Beyond T2 with three-electron density matrices: nitrosomethane (CH₃NO) with N–O at 1.5 Å, (6e, 6o)

The model geometry is Cs, with these bond lengths in Å: C–N 1.44; N–O 1.21; C–H1, C–H2 1.09; C–H3 1.09. Angles: O–N–C 117°, H3–C–N 114°, H1–C–N 107°. Dihedrals: H1–C–N–O −123°, H3–C–N–O 0°. From there N–O is set to 1.5 Å, the pieces moving rigidly. H is the Coulomb Hamiltonian of 6 electrons in the 6 natural orbitals of a ¹A′ CASSCF/cc-pVDZ solution, with 9 inner orbitals (7 a′, 2 a″) kept full. This finite model is defined by its integrals in double precision, and its lower bounds say nothing about the continuum.

Orbitals (Cs labels; main atomic weights):
1 (a′): σ(C–N); N 2s 49%, C 2p 30%
2 (a′): on N; N 2p 58%, N 2s 28%
3 (a′): σ(N–O); N 2p 51%, O 2p 46%
4 (a′): σ*(N–O); O 2p 47%, N 2p 36%
5 (a″): π*(N–O); N 2p 64%, O 2p 22%, non-valence 11%
6 (a′): σ*(C–N); C 2p 39%, N 2p 29%

The determinant Φ with occupations |222000⟩ lies at −168.7336 hartree. E is H's lowest singlet eigenvalue, in millihartree (mEh) from there, and −E will be called the correlation energy. How much of the gap that the two-electron conditions leave do the four three-electron conditions close, and which of them matter?

Energy bounds are rounded outwards (lower ones down, upper ones up). The gaps and percentages that follow come from the printed numbers.

⟨H⟩ is linear in the one- and two-electron density matrices (the moments), so its minimum under conditions that every state obeys is a lower bound, here certified in interval arithmetic. The minimizing moments are called the optimum. With annihilators a, occupations n = a†a and their total N, ⟨B†B⟩ ≥ 0 for any linear combination B of monomials aa (D), a†a† (Q) or a†a (G). For aaa (T1) or a†aa (T2), the three-electron terms cancel in ⟨B†B + BB†⟩ ≥ 0. The moments are spin-invariant, and obey the sum rules ⟨X(N − 6)⟩ = ⟨XS_z⟩ = 0 for X = 1 or a†a.

Full CI (100 ¹A′ functions) gives a state Ψ with the leading weights |222000⟩ 0.946, |220200⟩ 0.027, |202020⟩ 0.0069, |022002⟩ 0.0032, |112002⟩ 0.0030, |112020⟩ 0.0027. Ψ proves E ≤ −79.9623 and is numerically exact, so a lower bound's gap to that is its own slack. With two-electron moments alone:
conditions | E ≥ | gap | gap over −E | seconds
DQG | −85.22 | 5.2577 | 6.6% | 0.3
DQG+T1 | −81.458 | 1.4957 | 1.9% | 0.6
DQG+T1+T2 | −80.0459 | 0.0836 | 0.10% | 1.9

T1 and T2 each ask only that a sum of two squares be positive. With three-electron moments as further unknowns, each square can be held positive alone: ⟨B†B⟩ ≥ 0 for B of type aaa (D3) and a†a†a† (Q3), which add up to T1, and a†aa (E3) and a†a†a (F3), which add up to T2. The sum rules, now also with X = a†a†aa, tie the 20 electron triples to the 15 pairs. The unknowns grow from 237 to 1,707, and the new conditions are matrices of these sizes, by spatial symmetry.
operators | a′ | a″
D3, Q3, spin 1/2 | 45 | 25
D3, Q3, spin 3/2 | 10 | 10
E3, F3, spin 1/2 | 140 | 76
E3, F3, spin 3/2 | 55 | 35

Each line below adds some of them to DQG+T1+T2. An eigenvalue is the least value of a condition's mean square over B with coefficients of norm 1, and the last column has those below −10⁻⁵ of the conditions left out, at the optimum found. That optimum is uncertified. Its three-electron moments do not enter ⟨H⟩ and need not be unique, so one violated inequality can sometimes be mended at no cost, even where the whole condition cannot.
added | E ≥ | gap over −E | share of the DQG+T1+T2 gap closed | seconds | eigenvalues
D3 and Q3 | −80.0457 | 0.10% | 0.2% | 17 | E3 −0.0012, F3 −0.0011
E3 | −79.9794 | 0.021% | 80% | 19 | Q3 −0.00016, F3 −0.00029
F3 | −79.9729 | 0.013% | 87% | 20 | D3 −0.00061, E3 −0.00082
E3 and F3 | −79.9629 | 0.00075% | 99.3% | 24 | –
all four | −79.9629 | 0.00075% | 99.3% | 24 | –

With D3 and Q3, the optimum violates E3, for example on orbitals 1 [σ(C–N)], 5 [π*(N–O)] and 6 [σ*(C–N)]. Take B₁ = a†₅↓a₅↑a₁↑ and B₂ = a†₅↓a₆↑a₅↑.
rounded mean of | Ψ | optimum
B₁†B₁ = n₁↑n₅↑(1−n₅↓) = n₁↑n₅↑ − n₁↑n₅↑n₅↓ | 0.00000 | 0.00003
B₂†B₂ = n₅↑(1−n₅↓)n₆↑ | 0.00000 | −0.00001
B₁†B₂ = −n₅↑(1−n₅↓)a†₁↑a₆↑ | 0.00000 | 0.00014
The last column's −0.00001 for B₂ is already impossible, and the cross term makes it worse. For B = B₁ − B₂, ⟨B†B⟩ = 0.00003 − 0.00001 − 2×0.00014 = −0.00026, against 0.00000 in Ψ. T2 lets this pass, because the optimum's ⟨BB†⟩ is just large enough to make up for it. Imposing this 2×2 block alone gains next to nothing.

The optima can be compared with Ψ. In this selection, n with no arrow counts both spins, and S is an orbital's spin.
rounded mean of | Ψ | all four | DQG+T1+T2 | DQG
n₁ | 1.982 | 1.982 | 1.982 | 1.980
n₂ | 1.970 | 1.970 | 1.970 | 1.964
n₃ | 1.937 | 1.937 | 1.937 | 1.934
n₄ | 0.062 | 0.062 | 0.062 | 0.064
n₅ | 0.027 | 0.027 | 0.027 | 0.035
n₆ | 0.022 | 0.022 | 0.022 | 0.024
a†₄↑a†₄↓a₃↓a₃↑ | −0.164 | −0.164 | −0.164 | −0.166
a†₅↑a†₅↓a₂↓a₂↑ | −0.084 | −0.084 | −0.084 | −0.093
a†₆↑a†₆↓a₁↓a₁↑ | −0.058 | −0.058 | −0.058 | −0.069
S₁·S₂ | −0.005 | −0.005 | −0.005 | −0.004

So −79.9629 ≤ E ≤ −79.9623. The three-electron conditions divide the gap by about 0.0836/0.0006 = 139, for 13 times the run time.